Bounds on BHe₂⁷⁺ (line, R = 0.8 bohr) carried over from other molecules

Two electrons move in the continuum around fixed nuclei: B, He(1) and He(2) lie on a line in that order, with spacing R, where R = 0.8. In atomic units Ĥ = h₁ + h₂ + 1/r₁₂, with h = −∇²/2 − 5/r_B − 2/r_He(1) − 2/r_He(2). Energies omit the nuclear repulsion, 4/0.8 + 10/0.8 + 10/1.6 = 23.75. The point group is C∞v, of whose rotations about the z axis only multiples of 45° are used to sort the states. How well do certified results for other charges and sizes bound the energy E of its lowest singlet and triplet, with no new integral?

Bounds are rounded outwards (lower ones down, upper ones up), with L/κ and its weighted sum rounded down and the cost of missing charge up. Percentages come from the printed numbers.

Let another molecule have the certified lower bound L, and fit on some of these centres when enlarged κ times. Scaling gives κT − ΣZ/r + 1/r₁₂ ≥ L/κ with its charges Z, where T is the kinetic energy. From a library of solved molecules of comparable charge and size, a linear program picks some, with weights w that use no more repulsion than Ĥ has (Σw ≤ 1), and leave a share t = 1 − Σwκ ≥ 0 of T. If charges totalling z are missing once w is rounded down, they and tT are bounded like a hydrogenic atom, which costs z²/t for singlets and 5z²/(8t) for triplets. Then E is at least Σ wL/κ less that cost. Each row names a molecule, its charges and the centres that it is put on, and κ is the first two centres' distance here over that in the molecule (rounded up if irrational).

singlets of diatomics | L | κ | Z at B | Z at He(1) | Z at He(2) | L/κ | w
LiHe³⁺ (3, 2) on B, He(1) | −10.109 | 0.8/1.5 = 8/15 | 3 | 2 | 0 | −18.955 | 0.49
CB⁹⁺ (6, 5) on B, He(1) | −51.191 | 0.8/0.6 = 4/3 | 6 | 5 | 0 | −38.394 | 0.203
CB⁹⁺ (6, 5) on B, He(2) | −40.480 | 1.6/1.25 = 1.28 | 6 | 0 | 5 | −31.625 | 0.069
ON¹³⁺ (8, 7) on B, He(2) | −73.250 | 1.6/1 = 1.6 | 8 | 0 | 7 | −45.782 | 0.236
weighted sum |  | 0.99792 | 4.99 | 1.995 | 1.997 | −30.0687 | 0.998

With z = 0.01 + 0.005 + 0.003 and t = 0.00208, E ≥ −30.0687 − 0.1558 = −30.2245.

singlets of up to three centres | L | κ | Z at B | Z at He(1) | Z at He(2) | L/κ | w
BeLiH⁶⁺ (4, 1, 3) on B, He(1), He(2) | −18.763 | 0.8/1 = 0.8 | 4 | 1 | 3 | −23.454 | 0.625
BeHeH⁵⁺ (4, 2, 1) on B, He(1), He(2) | −18.851 | 0.8/1 = 0.8 | 4 | 2 | 1 | −23.564 | 0.125
OBe¹⁰⁺ (8, 4) on B, He(1) | −75.630 | 0.8/0.5 = 1.6 | 8 | 4 | 0 | −47.269 | 0.125
OB¹¹⁺ (8, 5) on B, He(1) | −80.049 | 0.8/0.5 = 1.6 | 8 | 5 | 0 | −50.031 | 0.125
weighted sum |  | 1 | 5 | 2 | 2 | −29.7668 | 1

No charge is missing, so E ≥ −29.7668. From above, the library's best singlet trial function for this shape, that of BeHeH⁵⁺ (4, 1, 2) on B, He(1), He(2), with κ = 0.8, has T ≤ 13.492, 1/r₁₂ ≤ 2.163 and Σ1/r ≥ 7.302 at B, 2.107 at He(1) and 1.029 at He(2), so E ≤ 13.492/0.8² + (2.163 − 5·7.302 − 2·2.107 − 2·1.029)/0.8 ≤ −29.692.

triplets of diatomics | L | κ | Z at B | Z at He(1) | Z at He(2) | L/κ | w
LiHe³⁺ (3, 2) on B, He(1) | −9.062 | 0.8/1.5 = 8/15 | 3 | 2 | 0 | −16.992 | 1/6
Li₂⁴⁺ (3, 3) on B, He(1) | −12.860 | 0.8/1.25 = 0.64 | 3 | 3 | 0 | −20.094 | 5/12
CB⁹⁺ (6, 5) on B, He(1) | −46.157 | 0.8/0.6 = 4/3 | 6 | 5 | 0 | −34.618 | 1/12
OC¹²⁺ (8, 6) on B, He(2) | −63.101 | 1.6/1 = 1.6 | 8 | 0 | 6 | −39.439 | 0.25
FC¹³⁺ (9, 6) on B, He(2) | −72.637 | 1.6/1 = 1.6 | 9 | 0 | 6 | −45.399 | 1/12
weighted sum |  | 1 | 5 | 2 | 2 | −27.7324 | 1

No charge is missing, so E ≥ −27.7324.

triplets of up to three centres | L | κ | Z at B | Z at He(1) | Z at He(2) | L/κ | w
BeHe₂⁶⁺ (4, 2, 2) on B, He(1), He(2) | −17.584 | 0.8/1 = 0.8 | 4 | 2 | 2 | −21.980 | 1
weighted sum |  | 0.8 | 4 | 2 | 2 | −21.9800 | 1

With z = 1 and t = 0.2, E ≥ −21.9800 − 3.1250 = −25.1050. From above, the library's best triplet trial function for this shape, that of BeHe₂⁶⁺ (4, 2, 2) on B, He(1), He(2), with κ = 0.8, has T ≤ 11.275, 1/r₁₂ ≤ 0.825 and Σ1/r ≥ 4.900 at B, 3.187 at He(1) and 1.853 at He(2), so E ≤ 11.275/0.8² + (0.825 − 5·4.900 − 2·3.187 − 2·1.853)/0.8 ≤ −24.576.

Solving this system directly shows the losses. In brackets is each bound's distance from the direct upper bound, relative to the ionization energy (the ion's ground energy, from a separate trial function, less this level's upper bound: −16.322 + 29.730 = 13.408 for ¹Σ⁺, −16.322 + 24.679 = 8.357 for ³Σ⁺):

spin | direct enclosure | direct, without electron repulsion | carried lower bounds | carried upper bound
singlet | [−29.7300544, −29.7300350] | −32.656 (22%) | −30.2245 (3.7%), −29.7668 (0.27%) | −29.692 (0.28%)
triplet | [−24.679539, −24.679362] | −25.768 (13%) | −27.7324 (37%), −25.1050 (5.1%) | −24.576 (1.2%)

The carried bounds alone put the triplet at least 4.5870 above the singlet.